Order of two Bloch levels at Γ in a body-centred tetragonal lattice with space group I4/mmm

A particle in the infinite continuum has H = −∇² + V, with

V = 0.8 C₁
C₁ = cos x cos z + cos y cos z

The coordinates are the phases bᵢ·r of the conventional cell's reciprocal basis, so ∇² = ∂x² + ∂y² + 1.5∂z², with energies in units of ħ²b₁²/2m. Reciprocal vectors G = (h, j, l) have integer entries with h + j + l even, and |G|² = h² + j² + 1.5l².

At Bloch vector k = (0, 0, 0), sector A is even under (x, y, z) → (−x, y, z) and (x, y, −z), and odd under (x, −y, z). Sector B is even under (−y, −x, z) and (−y, −x, −z), and odd under (−x, y, z). Bound their lowest levels, E_A and E_B, and Δ = E_B − E_A.

Bounds are rounded outwards (lower ones down, upper ones up). Percentages, and bounds on Δ for this V, come from the printed numbers.

Term by term, V ≥ v = −(0.8×2) = −1.6.

Sector A has symmetrized waves of kinetic energy 2, 2.5, 4, …, of which seven are needed.

function | kinetic energy t | mean square
f₁ = cos x sin y | 2 | 1/4
f₂ = sin y cos z | 2.5 | 1/4
f₃ = sin 2y | 4 | 1/2
f₄ = cos 2x sin y cos z | 6.5 | 1/8
f₅ = cos x sin 2y cos z | 6.5 | 1/8
f₆ = cos x sin y cos 2z | 8 | 1/8
f₇ = sin 2y cos 2z | 10 | 1/4

C₁f₁ = (1/2) f₂ + (1/2) f₄ + (1/2) f₅
Vf₁ = 0.4 f₂ + 0.4 f₄ + 0.4 f₅
C₁f₂ = (1/2) f₁ + (1/4) f₃ + (1/2) f₆ + (1/4) f₇
Vf₂ = 0.4 f₁ + 0.2 f₃ + 0.4 f₆ + 0.2 f₇

So f₁ has energy θ = 2, and squared couplings (after normalization) w₂ = 0.4² = 0.16, w₄ = 0.4²/2 = 0.08 and w₅ = 0.4²/2 = 0.08. Orthogonal to f₁ and f₂, H ≥ t + v ≥ 4 − 1.6 = 2.4. So E = 1.7 is a lower bound if the Schur complement of H − E on f₁ and f₂ is nonnegative. Each other function lowers that by at most the product of its couplings over t + v − E, which leaves 1/4 × [[a, b], [b, c]], with
a = 0.3 − 0.16/3.2 ≥ 0.25
c = 0.8 − 0.08/0.7 − 0.08/4.7 − 0.04/6.7 ≥ 0.662
b = 0.4
As a > 0 and ac ≥ b², E_A ≥ 1.7. From above, f₁ + u f₂ has energy (2 + 0.8 u + 2.5 u²)/(1 + u²), and u = −0.55 gives E_A ≤ 1.78.

Sector B starts at t = 2, 6.5, 8, …, of which seven are needed.

function | t | mean square
g₁ = sin x sin y | 2 | 1/4
g₂ = sin 2x sin y cos z + sin x sin 2y cos z | 6.5 | 1/4
g₃ = sin 2x sin 2y | 8 | 1/4
g₄ = sin x sin y cos 2z | 8 | 1/8
g₅ = sin 3x sin y + sin x sin 3y | 10 | 1/2
g₆ = sin 2x sin 2y cos 2z | 14 | 1/8
g₇ = sin 3x sin y cos 2z + sin x sin 3y cos 2z | 16 | 1/4

C₁g₁ = (1/2) g₂
Vg₁ = 0.4 g₂
C₁g₂ = (1/2) g₁ + (1/2) g₃ + (1/2) g₄ + (1/4) g₅ + (1/2) g₆ + (1/4) g₇
Vg₂ = 0.4 g₁ + 0.4 g₃ + 0.4 g₄ + 0.2 g₅ + 0.4 g₆ + 0.2 g₇

Here θ = 2, and w₂ = 0.4² = 0.16. Keeping g₁ and g₂, with E = 1.9641 below 8 − 1.6:
a = 0.0359
c = 4.5359 − 0.24/4.4359 − 0.08/6.4359 − 0.08/10.4359 − 0.04/12.4359 ≥ 4.45848
b = 0.4
As a > 0 and ac ≥ b², E_B ≥ 1.9641. From above, g₁ + u g₂ has energy (2 + 0.8 u + 6.5 u²)/(1 + u²), and u = −0.088 gives E_B ≤ 1.9648.

So far 0.1841 ≤ Δ ≤ 0.2648, which already puts A lower. Now let P project on a sector's n functions of least kinetic energy, listed above or not. Ritz's upper bound ignores the rest. Schur's lower bound keeps the couplings to them, but lowers V to −1.6 among them. Aronszajn's lowers W = V + 1.6 ≥ 0 to WP(PWP)⁻¹PW, and also bounds the second level, which Temple's inequality needs.

sector | n | Ritz (upper) | Schur | Aronszajn | Temple | (upper − best lower)/splitting | time
A | 1 | 2.00 | 0.76 | 0.85 | −1.88 | 502% | 4 ms
A | 3 | 1.770 | 1.721 | 1.724 | 1.583 | 20% | 4 ms
A | 7 | 1.7372 | 1.7349 | 1.7349 | 1.7209 | 1.0% | 4 ms
A | 18 | 1.7353381 | 1.7353290 | 1.7353292 | 1.7351885 | 0.0039% | 5 ms
A | 43 | 1.73532994 | 1.73532992 | 1.73532992 | 1.73532985 | 8.7×10⁻⁶% | 7 ms
B | 1 | 2.000 | 1.945 | 1.947 | 1.947 | 23% | 4 ms
B | 4 | 1.96442 | 1.96422 | 1.96423 | 1.96405 | 0.083% | 4 ms
B | 9 | 1.96425667 | 1.96425626 | 1.96425626 | 1.96425524 | 0.00018% | 6 ms

Hence 0.22892632 ≤ Δ ≤ 0.22892675, and A is lower. Among all the levels at this k (uncertified), E_A is shared by bands 3 and 4 and E_B is band 5.

First-order perturbation theory gives Δ = 0, missing the splitting. Second order gives 2 − 0.16/0.5 − 0.16/4.5 ≈ 1.644444 for A, which is provably too low, by about 40% of |Δ|. For B it gives 2 − 0.16/4.5 ≈ 1.964444, which is provably too high, by about 0.082% of |Δ|.

With λV in place of V, the two unrounded second-order sums predict Δ ≈ 0.32 λ².

λ | predicted | certified Δ
−1 | 0.320 | [0.228, 0.229]
0.25 | 0.0200 | [0.0193, 0.0194]
0.5 | 0.0800 | [0.0710, 0.0711]
1 | 0.320 | [0.228, 0.229]
2 | 1.28 | [0.625, 0.626]
4 | 5.12 | [1.48, 1.49]